A particle in a polyiamond of 46 triangles

·· ·· ·· ·· ·· ▲A ·· ▲B ▼C ·· ·· ·· ··
·· ·· ▲D ·· ▲E ▼F ▲G ▼H ▲I ▼J ▲K ·· ··
·· ·· ▼L ▲M ▼N ▲O ▼P ▲Q ▼R ▲S ·· ·· ··
▲T ▼U ▲V ▼W ▲X ▼Y ▲Z ▼a ▲b ▼c ▲d ▼e ▲f
▼g ▲h ▼i ▲j ▼k ▲l ▼m ▲n ▼o ·· ▼p ·· ··
·· ·· ▲q ▼r ▲s ▼t ·· ·· ·· ·· ·· ·· ··

These equilateral triangles of side 1 are joined along their common edges. Bound the lowest eigenvalue λ₁ of the continuum −∇² with hard walls. How much must be known about the higher levels?

Bounds are rounded outwards (lower ones down, upper ones up), and the tabulated levels μ are rounded down and Ritz values up. Gaps come from the printed bounds.

The area is 23√3/2, so Faber–Krahn gives λ₁ ≥ 0.9121. Along the three lattice directions, chord lengths ℓ are at most (7, 6, 4) in X and Y; (7, 5, 4) in W, Z and a; (6, 5, 4) in k. Each chord costs at least π²/ℓ², |∇ψ|² is 2/3 of the three squared derivatives' sum, and no triangle, listed or not, has a smaller Σ1/ℓ² than the first, so λ₁ ≥ (2π²/3)(1/49 + 1/36 + 1/16) ≥ 0.7282.

Crouzeix–Raviart functions are linear on each triangle and match only at edge midpoints. Their lowest level μ obeys μu = 16u − 4s, where s sums u over the other edges of an edge's two triangles. By Collatz–Wielandt, the largest s/u for any positive u on the 55 inner edges bounds μ from below:

edge | u | s | s/u ≤
AF | 20 | 29 + 44 = 73 | 3.650
BC | 7 | 25 | 3.572
BH | 25 | 7 + 47 + 38 = 92 | 3.680
DL | 9 | 33 | 3.667
EF | 29 | 20 + 42 + 44 = 106 | 3.656
EN | 42 | 29 + 55 + 72 = 156 | 3.715
FG | 44 | 20 + 29 + 47 + 68 = 164 | 3.728
GH | 47 | 25 + 44 + 68 + 38 = 175 | 3.724
GP | 68 | 44 + 47 + 82 + 77 = 250 | 3.677
HI | 38 | 25 + 47 + 24 + 43 = 139 | 3.658
IJ | 24 | 38 + 43 + 7 = 88 | 3.667
IR | 43 | 38 + 24 + 62 + 36 = 160 | 3.721
JK | 7 | 24 | 3.429
LM | 33 | 9 + 55 + 58 = 122 | 3.697
MN | 55 | 42 + 33 + 58 + 72 = 205 | 3.728
MW | 58 | 33 + 55 + 54 + 74 = 216 | 3.725
NO | 72 | 42 + 55 + 82 + 88 = 267 | 3.709
OP | 82 | 68 + 72 + 88 + 77 = 305 | 3.720
OY | 88 | 72 + 82 + 87 + 87 = 328 | 3.728
PQ | 77 | 68 + 82 + 62 + 75 = 287 | 3.728
QR | 62 | 43 + 77 + 75 + 36 = 231 | 3.726
Qa | 75 | 77 + 62 + 79 + 61 = 279 | 3.720
RS | 36 | 43 + 62 + 27 = 132 | 3.667
Sc | 27 | 36 + 39 + 23 = 98 | 3.630
TU | 9 | 5 + 28 = 33 | 3.667
Tg | 5 | 9 + 9 = 18 | 3.600
UV | 28 | 9 + 54 + 41 = 104 | 3.715
VW | 54 | 58 + 28 + 41 + 74 = 201 | 3.723
Vi | 41 | 28 + 54 + 25 + 43 = 150 | 3.659
WX | 74 | 58 + 54 + 87 + 75 = 274 | 3.703
XY | 87 | 88 + 74 + 75 + 87 = 324 | 3.725
Xk | 75 | 74 + 87 + 58 + 60 = 279 | 3.720
YZ | 87 | 88 + 87 + 79 + 70 = 324 | 3.725
Za | 79 | 75 + 87 + 70 + 61 = 293 | 3.709
Zm | 70 | 87 + 79 + 55 + 39 = 260 | 3.715
ab | 61 | 75 + 79 + 39 + 33 = 226 | 3.705
bc | 39 | 27 + 61 + 33 + 23 = 144 | 3.693
bo | 33 | 61 + 39 + 20 = 120 | 3.637
cd | 23 | 27 + 39 + 10 + 9 = 85 | 3.696
de | 10 | 23 + 9 + 3 = 35 | 3.500
dp | 9 | 23 + 10 = 33 | 3.667
ef | 3 | 10 | 3.334
gh | 9 | 5 + 25 = 30 | 3.334
hi | 25 | 41 + 9 + 43 = 93 | 3.720
ij | 43 | 41 + 25 + 58 + 36 = 160 | 3.721
jk | 58 | 75 + 43 + 36 + 60 = 214 | 3.690
jr | 36 | 43 + 58 + 15 + 18 = 134 | 3.723
kl | 60 | 75 + 58 + 55 + 35 = 223 | 3.717
lm | 55 | 70 + 60 + 35 + 39 = 204 | 3.710
lt | 35 | 60 + 55 + 15 = 130 | 3.715
mn | 39 | 70 + 55 + 20 = 145 | 3.718
no | 20 | 33 + 39 = 72 | 3.600
qr | 15 | 36 + 18 = 54 | 3.600
rs | 18 | 36 + 15 + 15 = 66 | 3.667
st | 15 | 35 + 18 = 53 | 3.534

So μ ≥ 16 − 4×41/11 = 12/11, from FG, MN, OY and PQ. Liu's bound 1/λ₁ ≤ 1/μ + (0.1893h)² allows for what such functions miss on triangles of side h. With h = 1 it gives λ₁ ≥ 1.049. From above, take a continuous piecewise linear ψ with these values on the lattice with h = 1/2, where dots lie on the wall:

                         ·       ·   ·   ·
                       ·   ·   ·   0   ·
             ·       ·   2   ·   2   ·   ·   ·
           ·   ·   ·   5   8   7   6   2   0   ·
         ·   1   ·   8  12  13  12   7   ·   ·   ·
           ·   4  10  15  18  17  13   7   ·
     ·   ·   ·  10  16  20  20  17  11   5   ·   ·   ·
   ·   1   4   9  15  19  20  18  13   7   2   1   0   ·
 ·   1   3   7  12  16  17  16  12   7   ·   1   ·   ·   ·
   ·   1   3   7  11  13  11   8   5   ·   ·   ·
     ·   ·   ·   6   8   6   ·   ·   ·       ·
           ·   2   3   3   ·
         ·   ·   ·   ·   ·

With Σψ² = 7066 and Σψψ′ = 19311 over neighbouring pairs, λ₁ ≤ 32(21198 − 19311)/(21198 + 19311) ≤ 1.491. On finer meshes, the same two methods give:

h | edges | μ | lower | upper | gap/upper | time
1/2 | 248 | 1.2786 | 1.264 | 1.478 | 14% | 20 ms
1/4 | 1048 | 1.329 | 1.325 | 1.408 | 5.9% | 30 ms
1/8 | 4304 | 1.35105 | 1.350 | 1.383 | 2.4% | 0.1 s
1/16 | 17440 | 1.3598 | 1.359 | 1.373 | 1.0% | 1.3 s (also bounding λ₂ to λ₅)

The finest mesh also proves λ₂ ≥ ρ = 2.73. For a normalized trial state u of energy Λ < ρ and a field σ with div σ = −Λu, let η² = ∫|σ − ∇u|². Lehmann–Goerisch gives 1/λ₁ ≤ 1/Λ + ρη²/(Λ²(ρ − Λ)).

degree | triangles | η² | lower | upper Λ | gap/upper | time
2 | 184 | 0.026 | 1.334 | 1.385 | 3.7% | 20 ms
4 | 184 | 0.0066 | 1.357 | 1.371 | 1.0% | 40 ms
2 | 408, graded | 0.0033 | 1.3625 | 1.36912 | 0.48% | 40 ms
4 | 632, graded | 3.1×10⁻⁵ | 1.366214 | 1.366277 | 0.0046% | 0.1 s

Keep degree 4 without grading, whose lowest Ritz values are 1.3704, 2.757, 3.974 and 4.785. With n states, ρ must bound level n + 1 and exceed the n-th of these.

n | source of ρ | ρ | λ₁ ≥ | gap/1.3704
1 | two equal discs (Krahn–Szegő) | 1.82 | 1.344 | 1.9%
1 | h = 1/2 | 2.49 | 1.355 | 1.1%
1 | h = 1/4 | 2.65 | 1.356 | 1.1%
1 | h = 1/16 | 2.73 | 1.357 | 0.98%
2 | h = 1/16 | 3.94 | 1.360 | 0.76%
4 | h = 1/16 | 5.54 | 1.3615 | 0.65%